A quantum dot of 20 unit cubes in three layers

Layer 1:
· · A · · ·
· · B C · ·
· · D E F G
H I J K L ·

Layer 2:
· · · · · ·
· · · M · ·
N O P Q · ·
R · · · · ·

Layer 3:
· · · · · ·
· · · · · ·
· · S · · ·
· · T · · ·

Layers are stacked along z, with x to the right and y up the page. Bound the lowest eigenvalue λ of the continuum −∇² in the union of A to T, with ψ = 0 on its surface. How much does λ rise when one cube is removed?

Bounds, including those on each rise, are rounded outwards (lower ones down, upper ones up). Gaps and rises come from the printed bounds.

Enlarging the dot lowers λ, so the enclosing 6×4×3 box gives λ ≥ π²(1/36 + 1/16 + 1/9) ≥ 1.987. The ball of the same volume 20, with a radius just under 1.6839, lies lower too (Faber–Krahn), so λ ≥ π²/1.6839² ≥ 3.480. Along a wall-to-wall chord of length ℓ, the kinetic energy is at least π²/ℓ² per unit probability. Summed over the axis-parallel chords through a point, 1/ℓ² is 1/16 + 1/16 + 1/9 = 17/72 in D; 1/16 + 1/9 + 1/4 = 61/144 in E; 1/16 + 1/4 + 1/4 = 9/16 in Q; 1/9 + 1/4 + 1/4 = 11/18 in C; 1/25 + 1/16 + 1 = 441/400 in J; 1/25 + 1/9 + 1 = 259/225 in K; and no less in A, B, F, G, H, I, L, M, N, O, P, R, S and T. So λ ≥ 17π²/72 ≥ 2.330.

A plane section, which costs at least its own lowest level (certified separately), can replace two of the chords. Each cube then pays for its section and for the chord normal to it.

normal | sections and their lower bounds | a cheapest cube | λ ≥
x | CEKMQ 4.69; ABDJPST 7.89; HNR 9.58; FL 12.33; G, I, O 19.73 | K: 4.69 + π²/25 | 5.08
y | DEFGNOPQS 4.16; HIJKLR 9.30; BCM 9.58; A, T 19.73 | D: 4.16 + π²/16 | 4.77
z | ABCDEFGHIJKL 2.62; MNOPQR 9.15; ST 12.33 | D: 2.62 + π²/9 | 3.71

The inscribed 2×3×1 box BCDEJK gives λ ≤ 49π²/36 ≤ 13.44. A better trial state mixes the normalized ground states of four boxes, each extended by zero: u₁ on BCDEJK (2×3×1, level 13.44), u₂ on DEFJKL (3×2×1, level 13.44), u₃ on CEMQ (1×2×2, level 14.81) and u₄ on DEPQ (2×1×2, level 14.81). Where they overlap, (∫uᵢuⱼ, ∫∇uᵢ·∇uⱼ) is (0.656, 7.92) for u₁u₂; (0.291, 1.77) for u₁u₃ and u₂u₄; (0.429, 2.60) for u₁u₄; (0.136, 0.151) for u₂u₃; (0.360, 2.67) for u₃u₄. These are rounded to the safe side, and ψ = 5u₁ + 3u₂ + 4u₃ + 5u₄ has ∫ψ² ≥ 154.164 and ∫|∇ψ|² ≤ 1666.094, so λ ≤ 10.81.

Hersch's method gives each shared face its own number p, and adds p∫ψ² over that face to the energy on one side and −p∫ψ² on the other, which changes nothing in total. Each cube then separates into intervals with these Robin coefficients at their ends (∞ at walls), and λ is at least the lowest cube's level. The table gives each interval's two coefficients and its ground state, with rounded constants and coordinates measured within the cube, and adds up the exact levels, each rounded down.

cube | x ends: ground state | y | z | level ≥
A | (∞, ∞): sin(πx) | (−3.3, ∞): sinh(3.29(1−y)) | (∞, ∞): sin(πz) | 9.86 − 10.83 + 9.86 = 8.89
B | (∞, −1.1): sinh(0.553x) | (−1.2, 3.3): sinh(1.06(1−y) + 0.33) | (∞, ∞): sin(πz) | −0.31 − 1.13 + 9.86 = 8.42
C | (1.1, ∞): sin(2.06(1−x)) | (−1, ∞): (1−y) | (∞, 1): sin(2.03z) | 4.24 + 4.11 = 8.35
D | (∞, −0.4): sin(1.26x) | (1.7, 1.2): cos(1.51y − 0.84) | (∞, 1.2): sin(2.09z) | 1.59 + 2.29 + 4.37 = 8.25
E | (0.4, 2.4): sin(1.35(1−x) + 0.51) | (1.8, 1): cos(1.48y − 0.88) | (∞, 1.1): sin(2.06z) | 1.81 + 2.18 + 4.24 = 8.23
F | (−2.4, 3.3): sinh(2.39(1−x) + 0.92) | (1.3, ∞): sin(2.12(1−y)) | (∞, ∞): sin(πz) | −5.73 + 4.49 + 9.86 = 8.62
G | (−3.3, ∞): sinh(3.29(1−x)) | (∞, ∞): sin(πy) | (∞, ∞): sin(πz) | −10.83 + 9.86 + 9.86 = 8.89
H | (∞, −2.3): sinh(2.25x) | (∞, ∞): sin(πy) | (∞, 0.8): sin(1.96z) | −5.06 + 9.86 + 3.83 = 8.63
I | (2.3, −3.3): cosh(3.30x + 0.86) | (∞, ∞): sin(πy) | (∞, ∞): sin(πz) | −10.91 + 9.86 + 9.86 = 8.81
J | (3.3, −0.3): sin(0.985x + 0.29) | (∞, −1.7): sinh(1.55y) | (∞, ∞): sin(πz) | 0.97 − 2.42 + 9.86 = 8.41
K | (0.3, 1.2): cos(1.10x − 0.27) | (∞, −1.8): sinh(1.68y) | (∞, ∞): sin(πz) | 1.20 − 2.82 + 9.86 = 8.24
L | (−1.2, ∞): sinh(0.790(1−x)) | (∞, −1.3): sinh(0.978y) | (∞, ∞): sin(πz) | −0.63 − 0.96 + 9.86 = 8.27
M | (∞, ∞): sin(πx) | (−1.4, ∞): sinh(1.14(1−y)) | (−1, ∞): (1−z) | 9.86 − 1.31 = 8.55
N | (∞, −2.5): sinh(2.46x) | (1.6, ∞): sin(2.20(1−y)) | (∞, ∞): sin(πz) | −6.08 + 4.83 + 9.86 = 8.61
O | (2.5, −3.3): cosh(3.30x + 0.99) | (∞, ∞): sin(πy) | (∞, ∞): sin(πz) | −10.90 + 9.86 + 9.86 = 8.82
P | (3.3, −0.9): sinh(0.565x + 0.17) | (∞, ∞): sin(πy) | (−1.2, 2.8): sinh(1.08(1−z) + 0.41) | −0.32 + 9.86 − 1.18 = 8.36
Q | (0.9, ∞): sin(1.99(1−x)) | (∞, 1.4): sin(2.15y) | (−1.1, ∞): sinh(0.553(1−z)) | 3.97 + 4.61 − 0.31 = 8.27
R | (∞, ∞): sin(πx) | (∞, −1.6): sinh(1.43y) | (−0.8, ∞): sin(0.759(1−z)) | 9.86 − 2.04 + 0.57 = 8.39
S | (∞, ∞): sin(πx) | (3.3, ∞): sin(2.49(1−y)) | (−2.8, ∞): sinh(2.78(1−z)) | 9.86 + 6.22 − 7.72 = 8.36
T | (∞, ∞): sin(πx) | (∞, −3.3): sinh(3.29y) | (∞, ∞): sin(πz) | 9.86 − 10.83 + 9.86 = 8.89

Hence λ ≥ 8.23, set by E, which beats the planes' 5.08. Subdividing tightens this. Each row below uses the optimal p on its grid for the lower bound, and Rayleigh–Ritz with piecewise triquadratic functions for the upper one. Graded parts grow as 1:3:5 from both ends.

parts per side | numbers p | functions | lower | upper | gap/upper | time
1 | 25 | 50 | 8.31 | 9.58 | 13% | 20 ms
2 equal | 340 | 780 | 8.55 | 9.36 | 8.7% | 90 ms
4 equal | 3280 | 8120 | 8.86 | 9.27 | 4.4% | 1.3 s
4 graded | 3280 | 8120 | 8.97 | 9.24 | 2.9% | 1.3 s
6 graded | 11700 | 29700 | 9.08 | 9.22 | 1.5% | 8.5 s

Removing a cube can only raise λ. The same method encloses the new level, here for seven of the cubes, favouring the well-occupied ones, beside the (uncertified) probability that each held before. Rises are measured from [9.08, 9.22].

removed | probability | lower | upper | rise
C | 9.7% | 10.61 | 10.91 | 15% to 21%
D | 19% | 11.83 | 12.20 | 28% to 35%
E | 37% | 14.83 | 15.32 | 60% to 69%
F, which cuts off G | 1.6% | 9.36 | 9.62 | 1.5% to 6.0%
K | 4.0% | 9.75 | 10.04 | 5.7% to 11%
M | 3.2% | 9.84 | 10.10 | 6.7% to 12%
Q | 13% | 11.59 | 11.81 | 25% to 31%